Quenched free energy of a disordered hard-core gas on a ladder

No two neighbouring sites of an infinite two-leg ladder may both be occupied. A step adds a rung, with weight u for a particle on the first leg, v for one on the second, or w if it is empty. Steps are independently of type A with (u, w) = (5, 1) or B with (u, w) = (1, 5), equally likely, and v = 1 throughout. Bound γ = lim ⟨ln Z⟩/N = −βf per step.

Bounds are rounded outwards (lower ones down, upper ones up), as are the least and greatest ratios below. Gaps come from the printed numbers.

The state is the last rung, 00, 10 or 01. From the old state (row) to the new (column), the transfer matrices are A = [1 5 1; 1 0 1; 1 5 0] and B = [5 1 1; 5 0 1; 5 1 0].

By Jensen, averaging Z itself bounds γ from above: (1/2)A + (1/2)B = [3 3 1; 3 0 1; 3 3 0] has the characteristic polynomial λ³ − 3λ² − 15λ − 9 and top eigenvalue 5.8350, so γ ≤ 1.7639. Multiplying each type's matrix by some c > 0 only adds ⟨ln c⟩ to γ, but can improve this annealed bound (Morita). Annealing shifts the types' frequencies to 0.388 and 0.612, and c = (5, 3) counters that. It gives [10 14 4; 10 0 4; 10 14 0], with eigenvalue 21.9275, and subtracting (1/2) ln 5 + (1/2) ln 3 leaves γ ≤ 1.7338. Such weights on runs of 2, 3 and 4 steps give 1.72897, 1.72850 and 1.728403. From below, ln Z is convex in the entries' logarithms, so each entry may be replaced by its geometric mean: [2.23607 2.23607 1; 2.23607 0 1; 2.23607 2.23607 0] has eigenvalue 4.5560, and γ ≥ 1.5164.

End the product of matrices with the column e = (2, 1, 2), which doesn't change γ. A step M after the k steps W multiplies Z by a weighted mean of the ratios of WMe's components to We's, whatever came earlier. So the mean logarithms of the least and greatest ratio bound γ.
k = 0: Ae = (9, 4, 7): 7/2 to 9/2; Be = (13, 12, 11): 11/2 to 12. So (1/2) ln(7/2) + (1/2) ln(11/2) ≤ γ ≤ (1/2) ln(9/2) + (1/2) ln 12, or 1.478 ≤ γ ≤ 1.995.
k = 1: AAe = (36, 16, 29): 4 to 29/7; ABe = (84, 24, 73): 6 to 73/7; BAe = (56, 52, 49): 56/13 to 49/11; BBe = (88, 76, 77): 19/3 to 7. So (1/4) ln 4 + (1/4) ln 6 + (1/4) ln(56/13) + (1/4) ln(19/3) ≤ γ ≤ (1/4) ln(29/7) + (1/4) ln(73/7) + (1/4) ln(49/11) + (1/4) ln 7, or 1.621 ≤ γ ≤ 1.802.
k = 2: AAAe = (145, 65, 116): 4 to 65/16; AABe = (277, 157, 204): 204/29 to 157/16; ABAe = (365, 105, 316): 316/73 to 35/8; ABBe = (545, 165, 468): 468/73 to 55/8; BAAe = (225, 209, 196): 4 to 209/52; BABe = (517, 493, 444): 444/49 to 493/52; BBAe = (381, 329, 332): 332/77 to 381/88; BBBe = (593, 517, 516): 516/77 to 517/76. So 1.701 ≤ γ ≤ 1.765.
k = 3: AAAAe = (586, 261, 470): 261/65 to 235/58; AAABe = (1266, 481, 1062): 37/5 to 531/58; AABAe = (1206, 681, 890): 681/157 to 445/102; AABBe = (1838, 1013, 1370): 6.452 to 685/102; ABAAe = (1466, 421, 1270): 421/105 to 635/158; ABABe = (3426, 961, 2982): 961/105 to 9.437; ABBAe = (2358, 713, 2026): 713/165 to 4.330; ABBBe = (3694, 1109, 3178): 6.721 to 6.791; BAAAe = (906, 841, 790): 841/209 to 395/98; BAABe = (1746, 1589, 1542): 7.602 to 771/98; BABAe = (2246, 2141, 1930): 4.342 to 965/222; BABBe = (3358, 3193, 2890): 6.476 to 6.510; BBAAe = (1530, 1321, 1334): 4.015 to 667/166; BBABe = (3522, 3029, 3078): 9.206 to 9.272; BBBAe = (2566, 2237, 2234): 4.326 to 4.330; BBBBe = (3998, 3481, 3482): 6.733 to 6.749. The unrounded ratios give 1.714 ≤ γ ≤ 1.738.

Gaps are relative to the plain annealed bound's excess over the last row's midpoint, 0.0355.
k | sequences | γ ≥ | γ ≤ | gap | time
3 | 16 | 1.714 | 1.738 | 68% | <0.01 s
4 | 32 | 1.7250 | 1.7333 | 23% | <0.01 s
5 | 64 | 1.7265 | 1.7296 | 8.7% | <0.01 s
6 | 128 | 1.7279 | 1.7291 | 3.4% | <0.01 s
7 | 256 | 1.72813 | 1.72855 | 1.2% | <0.01 s
8 | 512 | 1.72832 | 1.72847 | 0.42% | <0.01 s
10 | 2,048 | 1.728372 | 1.728392 | 0.056% | 0.01 s
12 | 8,192 | 1.7283791 | 1.7283818 | 0.0076% | 0.05 s
14 | 32,768 | 1.72838003 | 1.72838039 | 0.0010% | 0.2 s

The periodic chain AB = [35 2 6; 10 2 1; 30 1 6] grows at 1.8541 per step, above γ. Long pure stretches, with eigenvalues 4.0340 and 3 + √14, give 1.6515, below γ.